Density-matrix conditions for the anion of uracil in the Hubbard model

The neutral parent is C₄H₄N₂O₂, with the SMILES O=C1C=CNC(=O)N1. Its eight heavy atoms, numbered in that order, have one π orbital each, and the eight bonds are 1–2–…–7, 2–8 and 6–8. The Hamiltonian is H = −t Σ hᵢⱼ + Σ εᵢnᵢ + U Σ nᵢ↑nᵢ↓, where hᵢⱼ = Σσ (c†ᵢσ cⱼσ + h.c.) hops along a bond. Here t = 1 and U = 1, so energies are in units of t. The site energy εᵢ is −1 on oxygens 1 and 7, −2 on nitrogens 5 and 8, and 0 elsewhere.

We bound E₀, the lowest energy of this finite lattice model with 11 π electrons and any spin, by minimizing ⟨H⟩ under conditions that every two-electron density matrix obeys. The dual solutions are verified in interval arithmetic.

Bounds are rounded outwards (lower ones down, upper ones up). Gaps, gains and their percentages come from the printed numbers.

The Hückel levels are −3.174, −2.477, −1.738, −1.239, −0.808, 0.647, 1.023 and 1.766, so 11 free electrons leave an open shell, with one in the orbital at 0.647. The best determinant found gives E₀ ≤ −14.2223 and a Lanczos vector of spin 1/2 over 1568 determinants gives E₀ ≤ −14.2819, a correlation energy of 0.0596.

Averaged over spin rotations, the one- and two-electron density matrices have 1108 distinct entries, which fix ⟨H⟩ and are tied by ⟨Σnᵢ⟩ = 11 and ⟨c†c(Σnᵢ − 11)⟩ = 0. Condition D asks for ⟨A†A⟩ ≥ 0 for every combination A of products cc, which gives blocks of 36 singlet and 28 triplet pairs. Alone, it lets all 55 electron pairs take the ground state of two electrons with the one-body terms divided by 10. That energy is at least −0.5868 for a singlet and −0.5651 for a triplet, so E₀ ≥ 55×(−0.5868) = −32.2740. This puts 8.73 electrons in one orbital.

Q does the same for c†c†, and G for c†c less a constant, with 64 charge and 64 spin operators. T1 and T2 ask for ⟨A†A + AA†⟩ ≥ 0 with A made of ccc or of c†cc, in which three-electron terms cancel. Here their terms lie on at most two atoms or on one of the 10 connected triples.

conditions | largest block | seconds | E₀ ≥ | gap/correlation energy
DQ | 36 | 1.2 | −14.403 | 203%
DG | 64 | 2.9 | −14.3480 | 111%
DQG | 64 | 3.6 | −14.2938 | 20%
DQG + T1 | 76 | 4.2 | −14.2930 | 19%
DQG + T2 terms within a bond | 64 | 3.3 | −14.2938 | 20%
DQG + T2 terms on any two atoms | 176 | 5.6 | −14.2915 | 16%
DQG + T1 + T2 | 236 | 11 | −14.2876 | 9.6%
DQG at Sᶻ = ½, without the spin average | 127 | 42 | −14.2850 | 5.2%

The optima found violate the missing conditions by these lowest eigenvalues, for A with a unit vector of coefficients over distinct products of spin orbitals.

optimum | Q (singlet, triplet) | G (charge, spin) | T1 (spin ½, 3/2) | T2 (spin ½, 3/2)
D | −4.4, −4.4 | −19, −39 | −4.1, −3.6 | −29, −29
DQ | imposed | −0.023, −0.027 | −0.0074, ≥ 0 | −0.045, −0.028
DG | −0.054, −0.0057 | imposed | −0.044, ≥ 0 | −0.055, −0.0084
DQG | imposed | imposed | −0.0015, ≥ 0 | −0.0028, −0.0023
DQG + T1 | imposed | imposed | imposed | −0.0017, −0.0022

A most violated T2 operator at the DQG optimum has 16%, 79% and 5% of its weight on one, two and three atoms. Of the 0.0062 that T1 and T2 gain together, T1 alone brings 13% and T2 within bonds 0%. Taking one block out of DQG lowers its unrounded bound by 0.043 for G's spin block, 0.019 for Q's singlets, 0.010 for D's singlets, 0.003 for Q's triplets and 0.003 for G's charge block, and by under 0.001 for D's triplets. Some of the uncertified optimal moments compare with the trial state's as follows.

moment | DQ | DQG | all five | trial state
⟨n₁⟩ | 1.740 | 1.745 | 1.745 | 1.747
⟨n₂⟩ | 1.045 | 1.040 | 1.038 | 1.039
⟨n₃⟩ | 1.182 | 1.183 | 1.184 | 1.184
⟨n₅⟩ | 1.734 | 1.736 | 1.737 | 1.739
⟨n₁↑n₁↓⟩ | 0.744 | 0.752 | 0.753 | 0.756
⟨n₂↑n₂↓⟩ | 0.188 | 0.224 | 0.226 | 0.227
⟨n₃↑n₃↓⟩ | 0.285 | 0.317 | 0.319 | 0.321
⟨n₄↑n₄↓⟩ | 0.242 | 0.263 | 0.267 | 0.270
⟨n₅↑n₅↓⟩ | 0.739 | 0.747 | 0.749 | 0.751
⟨h₁₂⟩ | 0.952 | 0.954 | 0.956 | 0.953
⟨h₂₃⟩ | 1.248 | 1.260 | 1.258 | 1.260
⟨h₂₈⟩ | 0.567 | 0.578 | 0.581 | 0.579
⟨h₃₄⟩ | 1.219 | 1.218 | 1.219 | 1.222
⟨h₄₅⟩ | 0.599 | 0.592 | 0.591 | 0.587
⟨S₁·S₂⟩ | −0.106 | −0.080 | −0.081 | −0.080
⟨S₂·S₃⟩ | −0.233 | −0.184 | −0.180 | −0.179
⟨S₂·S₈⟩ | −0.030 | −0.027 | −0.028 | −0.027
⟨S₃·S₄⟩ | −0.233 | −0.177 | −0.173 | −0.173
natural occupation 5 | 1.982 | 1.987 | 1.988 | 1.988
natural occupation 6 | 1.008 | 1.002 | 0.998 | 1.001
natural occupation 7 | 0.019 | 0.015 | 0.019 | 0.014

As the electron number N varies, the first three rungs give these lower bounds.

N | best determinant | trial spin | E₀ ≤ | DQ | DG | DQG | last gap/correlation energy
8 | −14.857 | 0 | −14.970 | −15.189 | −15.023 | −14.997 | 24%
9 | −15.220 | 1/2 | −15.297 | −15.518 | −15.367 | −15.328 | 40%
10 | −15.3652 | 0 | −15.4459 | −15.614 | −15.471 | −15.4526 | 8.3%
11 | −14.2223 | 1/2 | −14.2819 | −14.403 | −14.3480 | −14.2938 | 20%
12 | −12.7945 | 0 | −12.8619 | −12.941 | −12.930 | −12.8658 | 5.8%